Delsarte–Yudin and Cohn–Woo three-point bounds for 49 particles on the sphere S⁵ with the Yukawa repulsion exp(−4r)/r

N = 49 classical particles lie on the unit sphere in ℝ⁶, and r is the chord between two. The energy E sums exp(−4r)/r over all 1176 pairs, and E₀ is its minimum.

Bounds are rounded outwards (lower ones down, upper ones up). The percentages that pairs and triples leave or close come from the printed bounds, and shares of the slack are rounded so that they add up.

Write exp(−4r)/r as f(t), with t = x·y = 1 − r²/2. The zonal polynomials of S⁵ are P₁ = t, P₂ = (6t² − 1)/5, P₃ = (8t³ − 3t)/5, P₄ = (80t⁴ − 48t² + 3)/35, P₅ = (24t⁵ − 20t³ + 3t)/7, P₆ = (112t⁶ − 120t⁴ + 30t² − 1)/21, … By the addition theorem, each structure factor S_k = 1 + (2/49) Σ_pairs P_k(t) is a sum of squares. For h = Σ c_k P_k,
E = 1200.5 c₀ − 24.5 h(1) + Σ_pairs (f − h) + 24.5 Σ_(k≥1) c_k S_k,
so E₀ ≥ 1200.5 c₀ − 24.5 h(1) if h ≤ f and c₁, c₂, … ≥ 0.

Where should h touch f? The uniform moments are ⟨t^j⟩ = 0, 1/6, 0, 1/16, 0, 1/32, … If S₁ to S_m vanished, a particle's 48 partners would have Σ t^j = 49⟨t^j⟩ − 1 = −1, 43/6, −1, 33/16, −1, 17/32, … up to j = m. Rule m, the Gauss or Radau quadrature for these sums, puts w partners at each root t of a polynomial. As f's derivatives are nonnegative, its Hermite interpolant there is an h ≤ f. Each has c_k ≥ 0, and proves E₀ ≥ 24.5 Σ w f. The last column is the rule's own 1 + Σ w P_(m+1)(t), which no real configuration can make negative. All entries are calculated from the unrounded t and w.
m | polynomial | t (w) | f(t) | lower bound | S_(m+1)
1 | 48t + 1 | −0.021 (48) | 0.002306 | 2.71 | −8.6
2 | (t + 1)(282t − 37) | −1 (6.45), 0.131 (41.55) | 0.0001677, 0.003892 | 3.98 | −8.6
3 | 252t² + 30t − 37 | −0.447 (21.61), 0.328 (26.39) | 0.0006511, 0.008362 | 5.752 | −2.0
4 | (t + 1)(296t² − 14t − 37) | −1 (1.32), −0.331 (24.45), 0.378 (22.23) | 0.0001677, 0.0008984, 0.01035 | 6.181 | −0.83
5 | 176t³ + 120t² − 36t − 15 | −0.804 (3.44), −0.270 (23.73), 0.393 (20.83) | 0.0002638, 0.001069, 0.01104 | 6.276 | 2.6
At m = 6, the rule has a root outside (−1, 1). Rule 5 has S₇ = 2.4, S₈ = −0.49, S₉ = 0.48, S₁₀ = 1.5, S₁₁ = 1.1. Imposing S_k ≥ 0 up to k = 20 gives 6.280.

For an explicit h of degree 5, round the nodes to −0.8, −0.8, −0.3, −0.3, 0.4, 0.4 (doubled where h is tangent). Calculated unrounded and shown to 6 decimals, f's divided differences are
order 0: 0.000267, 0.000267, 0.00098, 0.00098, 0.011414, 0.011414
order 1: 0.000636, 0.001428, 0.002809, 0.014905, 0.051188
order 2: 0.001583, 0.002763, 0.017279, 0.051834
order 3: 0.002359, 0.012097, 0.049363
order 4: 0.008115, 0.031055
order 5: 0.019117
h = 0.000267 + 0.000636(t + 0.8) + 0.001583(t + 0.8)² + 0.002359(t + 0.8)²(t + 0.3) + 0.008115(t + 0.8)²(t + 0.3)² + 0.019117(t + 0.8)²(t + 0.3)²(t − 0.4)
= 0.002269 + 0.00716t + 0.016951t² + 0.035697t³ + 0.042525t⁴ + 0.019117t⁵
= 0.007752 + 0.024131 P₁ + 0.035388 P₂ + 0.032267 P₃ + 0.018605 P₄ + 0.005576 P₅.
Here f − h = (t + 0.8)²(t + 0.3)²(t − 0.4)² f⁽⁶⁾(ξ)/720 ≥ 0, h(1) = 0.12372 and E₀ ≥ 6.27.

Could real particles follow rule 5? Call its shells A, B, C. The polynomials ℓ_a = Σ ℓ_ak P_k that are 1 on shell a and 0 on the others are 0.0949 − 0.1916 P₁ + 1.3027 P₂, 0.421 − 1.1634 P₁ − 2.3538 P₂, 0.4841 + 1.355 P₁ + 1.051 P₂. Sums of their products would be uniform averages, so a pair in shell c, at t, would carry 49 Σ ℓ_ak ℓ_bk P_k(t)/n_k − ℓ_a(1)δ_bc − ℓ_b(1)δ_ac triangles with the other sides a and b, where n_k = 1, 6, 20 counts harmonics. The table uses the unrounded t and ℓ, and takes each triangle on one of its sides.
ab on c | Gram determinant | count
AA on A | −1.982 | 0.185
AB on A | −0.716 | −0.741
AC on A | 0.06 | 3
BB on A | 0.09 | 7.62
BC on A | 0.296 | 16.848
CC on A | −0.203 | 0.981
BB on B | 0.742 | 10.367
BC on B | 0.757 | 11.253
CC on B | 0.536 | 7.13
CC on C | 0.659 | 11.545
The count is negative for AB on A. The count is positive, although a negative determinant forbids the triangle, for AA on A and CC on A.

For three distinct particles x, y, z let u = x·y, v = x·z, p = y·z − uv and q = (1 − u²)(1 − v²). The zonal polynomials of the azimuths about x become Q₀ = 1, Q₁ = p, Q₂ = (5p² − q)/4, Q₃ = (7p³ − 3pq)/4, Q₄ = (21p⁴ − 14p²q + q²)/8, Q₅ = (33p⁵ − 30p³q + 5pq²)/8, … Averaged over triples, M_k[i, j] = 47⟨u^i v^j Q_k⟩ + ⟨u^(i+j) (1 − u²)^k⟩ is positive semidefinite, by the same addition theorem, and the Gram determinant requires q ≥ p². A semidefinite program adds this up to total degree D, and interval arithmetic verifies its bound.
D | moments | nearest shells t (w) with w > 0.06, uncertified | lower bound | seconds
10 | 66 | −1 (0.3), −0.87 (1.3), −0.49 (7.9), −0.2 (18.1), 0.4 (20.3) | 6.304 | 0.7
12 | 101 | …, −0.52 (7.4), −0.22 (18.1), 0.11 (1.7), 0.4 (19.5), 0.62 (0.1) | 6.3231 | 1.8
14 | 146 | …, −0.56 (3.8), −0.38 (9.6), −0.15 (13.3), 0.29 (2.4), 0.41 (17.7) | 6.3296 | 9.0
16 | 203 | …, −0.47 (8.6), −0.26 (10.6), −0.05 (7.6), 0.38 (9), 0.43 (10.4) | 6.3424 | 28

The best of 1000 numerical descents has, numerically, 17 kinds of site, with t from −1 to 0.550. Its verified energy gives 6.3424 ≤ E₀ ≤ 6.4077. Pairs alone leave 2.0% of the upper bound. Triples close 18.8% of that at D = 10, 33.8% at D = 12, 38.8% at D = 14 and 48.9% at D = 16, leaving 1.0%.

At D = 12 the gain over pairs (uncertified) falls to 77% without M₀, 34% without M₁, 53% without M₂ and 77% without M₃. It stays above 95% without any one of q ≥ p², M₄ and M₅. These tests don't cover the other constraints. At D = 16, S₁ to S₉ are 0, 0.0011, 0, 0.0015, 0.12, 2.9, 1.1, 0.91, 0.17 in the relaxed optimum (where 0 means under 10⁻⁴) and 1.6×10⁻⁵, 0.00047, 0.0027, 0.0058, 0.075, 3.4, 0.25, 1.2, 0.16 in the trial. On the trial, the certificate's slack comes from penalized triangles (50%), M₄ (17%), M₃ (16%), M₂ (7%) and smaller terms (10%). No pair's slack can exceed the gap, so interval bounds on it show that a ground state has every r ≥ 0.39.